Consistent marginals for the spin-1 XXZ sawtooth chain

Each cell n ∈ ℤ has spins aₙ and bₙ of length 1 (ħ = 1), and

H = Σₙ [aˣₙbˣₙ + aʸₙbʸₙ + bˣₙaˣₙ₊₁ + bʸₙaʸₙ₊₁ + 2 (aᶻₙbᶻₙ + bᶻₙaᶻₙ₊₁) − (aˣₙaˣₙ₊₁ + aʸₙaʸₙ₊₁) − 2 aᶻₙaᶻₙ₊₁].

Bound the ground-state energy per cell, e, by requiring a cluster's density matrix to look translation invariant.

Gaps and percentages come from the printed, rounded numbers, unless stated otherwise.

On the consecutive sites a₁, b₁, a₂, b₂ (written a₁…b₂), sharing each term equally among its copies gives

K = (1/2) (aˣ₁bˣ₁ + aʸ₁bʸ₁ + aˣ₂bˣ₂ + aʸ₂bʸ₂) + bˣ₁aˣ₂ + bʸ₁aʸ₂ + aᶻ₁bᶻ₁ + aᶻ₂bᶻ₂ + 2 bᶻ₁aᶻ₂ − (aˣ₁aˣ₂ + aʸ₁aʸ₂) − 2 aᶻ₁aᶻ₂,

whose translates add up to H. The lowest sectors of K begin at −6.3275 for total Sᶻ = 0 (19 states), −5.394 for ±1 (16) and −4.395 for ±2 (10). So e ≥ −6.3275 (bounds are verified and rounded outwards). Averaged over translations, the true state has the same reduced density matrix (marginal) on a₁b₁ and a₂b₂, and minimizing ⟨K⟩ under that condition raises the bound to −6.2872. To see what matters, each row below requires one more operator to have the same mean on all its copies in the cluster. Each was picked for its gain and simplicity, from up to 13 tried at that step.

operator | copies' means in the previous optimal density matrix | e ≥ | part of the full gain so far
(bᶻₙ)² | 0.942, 0.980 | −6.3040 | 58%
aᶻₙbᶻₙ | −0.946, −0.929 | −6.2872 | 100%

The multipliers of these conditions add terms that cancel between translates. Rounded, they give the certificate

K′ = 0.5 (aˣ₁bˣ₁ + aʸ₁bʸ₁) + 0.5 (aˣ₂bˣ₂ + aʸ₂bʸ₂) + bˣ₁aˣ₂ + bʸ₁aʸ₂ − 1.25 aᶻ₁bᶻ₁ + 3.25 aᶻ₂bᶻ₂ + 2 bᶻ₁aᶻ₂ − (aˣ₁aˣ₂ + aʸ₁aʸ₂) − 2 aᶻ₁aᶻ₂ − 2.25 (bᶻ₁)² + 2.25 (bᶻ₂)².

The lowest sectors of K′ begin at −6.2872 for total Sᶻ = 0, −5.771 for ±1 and −5.247 for ±2. So e ≥ −6.2872.

On a₁…a₃, equal shares give −6.3132, and equal marginals on a₁b₁a₂ and a₂b₂a₃ give −6.2358.

operator | copies' means in the previous optimal density matrix | e ≥ | part of the full gain so far | lost if only this row is dropped (from unrounded values)
(aₙ·bₙ)² | 2.41, 2.21 | −6.3034 | 13% | 0.3%
aᶻₙbᶻₙ | −0.960, −0.929 | −6.2895 | 31% | 2%
bᶻₙaᶻₙ₊₁ | −0.929, −0.959 | −6.2604 | 68% | 2%
bˣₙaˣₙ₊₁ + bʸₙaʸₙ₊₁ | −0.20, −0.34 | −6.2444 | 89% | 19%
aˣₙbˣₙ + aʸₙbʸₙ | −0.284, −0.237 | −6.2384 | 97% | 9%
(aᶻₙ)² | 0.974, 0.970, 0.974 | −6.2372 | 98% | 1%

Rounded, the multipliers of these conditions give

K″ = 0.25 (aˣ₁bˣ₁ + aʸ₁bʸ₁) + 0.75 (aˣ₂bˣ₂ + aʸ₂bʸ₂) + 0.75 (bˣ₁aˣ₂ + bʸ₁aʸ₂) + 0.25 (bˣ₂aˣ₃ + bʸ₂aʸ₃) − 0.25 aᶻ₁bᶻ₁ + 2.25 aᶻ₂bᶻ₂ + 2.25 bᶻ₁aᶻ₂ − 0.25 bᶻ₂aᶻ₃ − 0.5 (aˣ₁aˣ₂ + aʸ₁aʸ₂) − 0.5 (aˣ₂aˣ₃ + aʸ₂aʸ₃) − aᶻ₁aᶻ₂ − aᶻ₂aᶻ₃ + 0.5 (aᶻ₁)² − (aᶻ₂)² + 0.5 (aᶻ₃)².

The multiplier of (aₙ·bₙ)² rounds to zero. The lowest sectors of K″ begin at −6.126 for total Sᶻ = 0, −6.23973 for ±1 and −4.799 for ±2. So e ≥ −6.2398. The last row's −6.2372 uses the multipliers before rounding, and the full −6.2358 uses all the conditions, in separate certificates.

Matrix-product states of bond dimension χ give e ≤ −6.222 (χ = 2), −6.2272 (χ = 4) and −6.2279 (χ = 8 to 32). The best product state found has −6.0000, so the correlation energy is about 0.2279. The table's three lower bounds impose no condition, equal means for the terms of H, and equal marginals. The gap from the third to −6.2279 is given relative to the correlation energy.

best cluster tried of each length | states | no condition | terms of H | marginals | gap | time
a₁b₁a₂ | 27 | −6.410 | −6.410 | −6.410 | 80% | 0.4 s
a₁…b₂ | 81 | −6.3275 | −6.326 | −6.2872 | 26% | 0.08 s
a₁…a₃ | 243 | −6.3132 | −6.239 | −6.2358 | 3.5% | 0.2 s
a₁…b₃ | 729 | −6.278 | −6.2340 | −6.2334 | 2.4% | 1 s

Hence −6.2334 ≤ e ≤ −6.2279. The lower bound comes from the marginals on a₁…b₃, by a separate certificate that is not printed. On a₁…b₃, operators outside H close 10% of the gap left at −6.2340.

uncertified mean | optimum on 4 spins | on 6 | trial state
aˣₙbˣₙ + aʸₙbʸₙ | −0.323 | −0.242 | −0.232
bˣₙaˣₙ₊₁ + bʸₙaʸₙ₊₁ | −0.323 | −0.242 | −0.232
aᶻₙbᶻₙ | −0.933 | −0.956 | −0.960
bᶻₙaᶻₙ₊₁ | −0.933 | −0.956 | −0.960
aˣₙaˣₙ₊₁ + aʸₙaʸₙ₊₁ | 0.089 | 0.041 | 0.032
aᶻₙaᶻₙ₊₁ | 0.911 | 0.942 | 0.946
(bᶻₙ)² | 0.955 | 0.971 | 0.974

The optimum has entropy under 0.01 bits on a₁…b₂ but 1.30 on a₁b₁, a drop that no translation-invariant state can have. On a₁…b₃ the drop is 1.2 bits.

With coefficient g on O = aᶻₙaᶻₙ₊₁, equal marginals within a₁…b₃ and freshly optimized trial states with χ ≤ 16 give:

g | e ≥ | e ≤ | product state | gap | ⟨O⟩ at the optimum | in the trial state
−0.5 | −4.890 | −4.856 | −4.500 | 9.6% | 0.808 | 0.860
−1 | −5.315 | −5.299 | −5.000 | 5.4% | 0.884 | 0.905
−2 | −6.2334 | −6.2279 | −6.0000 | 2.4% | 0.942 | 0.946
−3 | −7.1873 | −7.1848 | −7.0000 | 1.4% | 0.964 | 0.965
−4 | −8.1570 | −8.1556 | −8.0000 | 0.90% | 0.975 | 0.975